The Neumann gap of a polyomino of 15 squares

· A · · · ·
B C D E F G
H I J · K L
M N O · · ·

With ∂ψ/∂n = 0 on the boundary of these 15 unit squares, the continuum −∇² has λ₁ = 0. Bound λ₂. Does the Payne–Weinberger bound for convex regions survive?

Bounds are rounded outwards (lower ones down, upper ones up). Widths and ratios come from the printed bounds.

Let m be the mean of ψ on a square. Over adjacent pairs, Σ(m − m′)² ≤ ∫|∇ψ|², and the variance within the squares is at most ∫|∇ψ|²/π². Adding the variances between and within them gives 1/λ₂ ≤ 1/a + 1/π², where a is the gap of the squares' graph Laplacian.

Dropping BH, CI, KL, MN and NO leaves a tree. Join every pair of squares by its path. By Cauchy–Schwarz, 15/a is at most the largest total length of the paths through one link.

link | smaller side | sizes | each side's summed distances to it | total length
DJ | HIJMNO | 6, 9 | 9, 18 | 6×9 + 9×9 + 6×18 = 243
DE | EFGKL | 5, 10 | 8, 20 | 5×10 + 10×8 + 5×20 = 230
EF | FGKL | 4, 11 | 4, 30 | 4×11 + 11×4 + 4×30 = 208
IJ | HIMN | 4, 11 | 4, 28 | 4×11 + 11×4 + 4×28 = 200
CD | ABC | 3, 12 | 2, 28 | 3×12 + 12×2 + 3×28 = 144
FG | GL | 2, 13 | 1, 42 | 2×13 + 13×1 + 2×42 = 123
HI | HM | 2, 13 | 1, 40 | 2×13 + 13×1 + 2×40 = 119
GL | L | 1, 14 | 0, 55 | 14 + 55 = 69
HM | M | 1, 14 | 0, 53 | 14 + 53 = 67
FK | K | 1, 14 | 0, 44 | 14 + 44 = 58
IN | N | 1, 14 | 0, 42 | 14 + 42 = 56
AC | A | 1, 14 | 0, 41 | 14 + 41 = 55
BC | B | 1, 14 | 0, 41 | 14 + 41 = 55
JO | O | 1, 14 | 0, 35 | 14 + 35 = 49

So a ≥ 5/81 and λ₂ ≥ 0.0613. The full Laplacian has the diagonal (1, 2, 4, 3, 2, 3, 2, 3, 4, 3, 2, 2, 2, 3, 2). With 0.117 taken off it, the pivots are 0.883, 1.88, 2.22, 2.43, 1.47, 2.20, 1.43, 2.19, 2.54, 1.60, 1.25, −0.255, 1.28, 1.19, 0.0058. Only L's is negative, so a > 0.117 and λ₂ ≥ 0.115. From above, try a bilinear ψ with these corner values:

  ·  −9  −9   ·   ·   ·   ·
−11 −10  −7   3  13  20  23
−11 −10  −7  −1  16  21  23
−12 −11  −9  −8  21  22  23
−12 −11 −10 −10   ·   ·   ·

Summed from A to O, ∫|∇ψ|² = (24 + 6 + 54 + 424 + 1144 + 244 + 40 + 12 + 52 + 220 + 124 + 16 + 6 + 16 + 16)/6 = 1199/3, ∫ψ² = (2766 + 3972 + 2628 + 532 + 2722 + 11146 + 17050 + 4362 + 3106 + 1510 + 14458 + 17830 + 4764 + 3790 + 3088)/36 = 23431/9 and ∫ψ = 1. Without its mean, ψ gives λ₂ ≤ 0.154. On triangles of diameter h, Crouzeix–Raviart elements with Liu's correction, and conforming linear ones, give these lower and upper bounds:

h | edges | lower | upper | width/upper | time
1 | 101 | 0.125 | 0.156 | 20% | 10 ms
1/2 | 382 | 0.133 | 0.146 | 8.9% | 20 ms
1/4 | 1484 | 0.1367 | 0.1414 | 3.3% | 40 ms
1/8 | 5848 | 0.1381 | 0.1400 | 1.4% | 0.3 s (also bounding λ₃ to λ₆)

The farthest corners are 6 apart across and 3 in height. For a convex region, Payne and Weinberger would give λ₂ ≥ π²/45 = 0.219. Here that is false: it is 1.56 times the upper bound 0.1400, and the bilinear trial state already refutes it.